Certifying the spin gap of a C₁₁H₁₁ anion with one hexagon in the Hubbard model

The neutral parent is C₁₁H₁₁, with the SMILES [CH2]C=C(C=C)c1ccccc1. Its 11 carbons, numbered in that order, have one π orbital each, and the 11 bonds are 1–2–3–4–5, 6–7–8–9–10–11, 3–6 and 6–11. The Hamiltonian is H = −t Σ hᵢⱼ + U Σ nᵢ↑nᵢ↓, where hᵢⱼ = Σσ (c†ᵢσ cⱼσ + h.c.) hops along a bond. Here t = 1 and U = 3, so energies are in units of t.

For 12 π electrons in this finite lattice model, E(S) is the lowest energy with total spin S. Which spin lies lowest, and by how much?

Bounds are rounded outwards (lower ones down, upper ones up). Gaps and percentages come from the rounded numbers.

The Hückel levels are ±2.236, ±1.732, ±1 (three times) and 0, so 12 free electrons close a shell below a gap of 1.000. The table has the first four of the six possible spins.

S | multiplets | free electrons | E(S) ≤ (Lanczos vector)
0 | 60,984 | −13.94 | −5.729
1 | 98,010 | −12.94 | −5.131
2 | 45,375 | −10.94 | −4.099
3 | 8,470 | −8.94 | −2.892

The trial states suggest Δ = E(1) − E(0) ≈ 0.598, but a positive lower bound on Δ needs a lower bound on E(1) above −5.729. We minimize ⟨H⟩ over moments for which ⟨A†B⟩ is a positive semidefinite matrix, and verify the dual solution in interval arithmetic. The sector enters as ⟨A†Z⟩ = 0 for Z = Σnᵢ − 12 and the total Sᶻ − S and S⁺, which annihilate a multiplet's top state. Moments are averaged over the four permutations of the atoms that preserve H. Rung 0 draws A and B from 1, cᵢσ, nᵢ, nᵢ↑nᵢ↓, cᵢ↑cᵢ↓ and the spins Sᵢ, and each later rung adds a family, all together with adjoints, spin-rotated images and i ↔ j.

rung | added | moments | seconds | E(0) ≥ | E(1) ≥ | Δ ≥ | Δ ≤
0 | – | 199 and 360 | 0.7 | −10.937 | −9.937 | −4.208 | 5.806
1 | nᵢ↓cᵢ↑ on the 11 atoms | 276 and 514 | 0.9 | −6.547 | −6.209 | −0.480 | 1.416
2 | Sᶻᵢcⱼ↑ + S⁻ᵢcⱼ↓ on the 11 bonds | 522 and 1024 | 3.1 | −6.103 | −5.667 | 0.062 | 0.972
3 | Sᶻᵢcₖ↑ + S⁻ᵢcₖ↓ on the 13 pairs i, k two bonds apart | 964 and 2015 | 13 | −5.991 | −5.575 | 0.154 | 0.860
4 | c†ᵢσ cⱼσ′ and cᵢσ cⱼσ′ on the 11 bonds | 1196 and 2625 | 24 | −5.984 | −5.564 | 0.165 | 0.853
5 | c†ⱼ↓cᵢ↑cᵢ↓ on the 11 bonds | 1655 and 3592 | 48 | −5.934 | −5.458 | 0.271 | 0.803

Rung 2 is the first to prove Δ > 0, and the last bracket is 89% as wide as the expected gap. For the other spins, rung 1 without the condition on S⁺ gives E(S) ≥ −5.256 for all S ≥ 2. So the ground state is a singlet, and these bounds put every other spin at least 0.271 higher. The differences of each rung's two lower bounds, 0.338, 0.436, 0.416, 0.420 and 0.476 from rung 1 on, are only estimates. At rung 3, a rotation-invariant mixture with only ⟨S²⟩ ≥ 2 has 964 moments and gives E(1) ≥ −5.990, a loss of 0.415. Keeping Sᶻ = 1 but dropping the condition on S⁺ gives −5.575, with no loss at these digits.

Some uncertified moments at rung 5, beside the symmetry-averaged trial states', are:

moment | S = 0, optimum | S = 0, trial | S = 1, optimum | S = 1, trial
⟨Sᶻ₁⟩ | 0.000 | 0.000 | 0.202 | 0.208
⟨Sᶻ₂⟩ | 0.000 | 0.000 | 0.015 | −0.020
⟨Sᶻ₃⟩ | 0.000 | 0.000 | 0.110 | 0.134
⟨Sᶻ₆⟩ | 0.000 | 0.000 | 0.053 | 0.143
⟨Sᶻ₇⟩ | 0.000 | 0.000 | 0.099 | 0.071
⟨Sᶻ₈⟩ | 0.000 | 0.000 | 0.057 | −0.007
⟨Sᶻ₉⟩ | 0.000 | 0.000 | 0.090 | 0.217
⟨h₁₂⟩ | 1.394 | 1.442 | 1.183 | 1.248
⟨h₂₃⟩ | 0.925 | 0.884 | 0.972 | 0.934
⟨h₃₆⟩ | 0.950 | 0.978 | 0.829 | 0.840
⟨h₆₇⟩ | 0.988 | 0.992 | 0.965 | 0.842
⟨h₇₈⟩ | 1.203 | 1.237 | 1.087 | 1.322
⟨h₈₉⟩ | 1.115 | 1.131 | 1.060 | 0.925
electrons per orbital at −1.000 | 1.879 | 1.869 | 1.831 | 1.850
electrons per orbital at 0.000 | 1.677 | 1.837 | 1.148 | 1.063
electrons per orbital at 1.000 | 0.222 | 0.175 | 0.440 | 0.450
electrons per orbital at 1.732 | 0.110 | 0.107 | 0.120 | 0.121

For other values of U the first rungs give these lower bounds on Δ.

U | E(0) ≤ | E(1) ≤ | difference | rung 1 | rung 2 | rung 3
1 | −10.827 | −9.974 | 0.853 | 0.530 | 0.703 | 0.737
2 | −8.100 | −7.372 | 0.728 | −0.026 | 0.366 | 0.430
4 | −3.668 | −3.181 | 0.487 | −0.824 | −0.179 | −0.063
8 | 2.650 | 2.905 | 0.255 | −1.459 | −0.609 | −0.440
16 | 12.149 | 12.278 | 0.129 | −1.714 | −0.743 | −0.548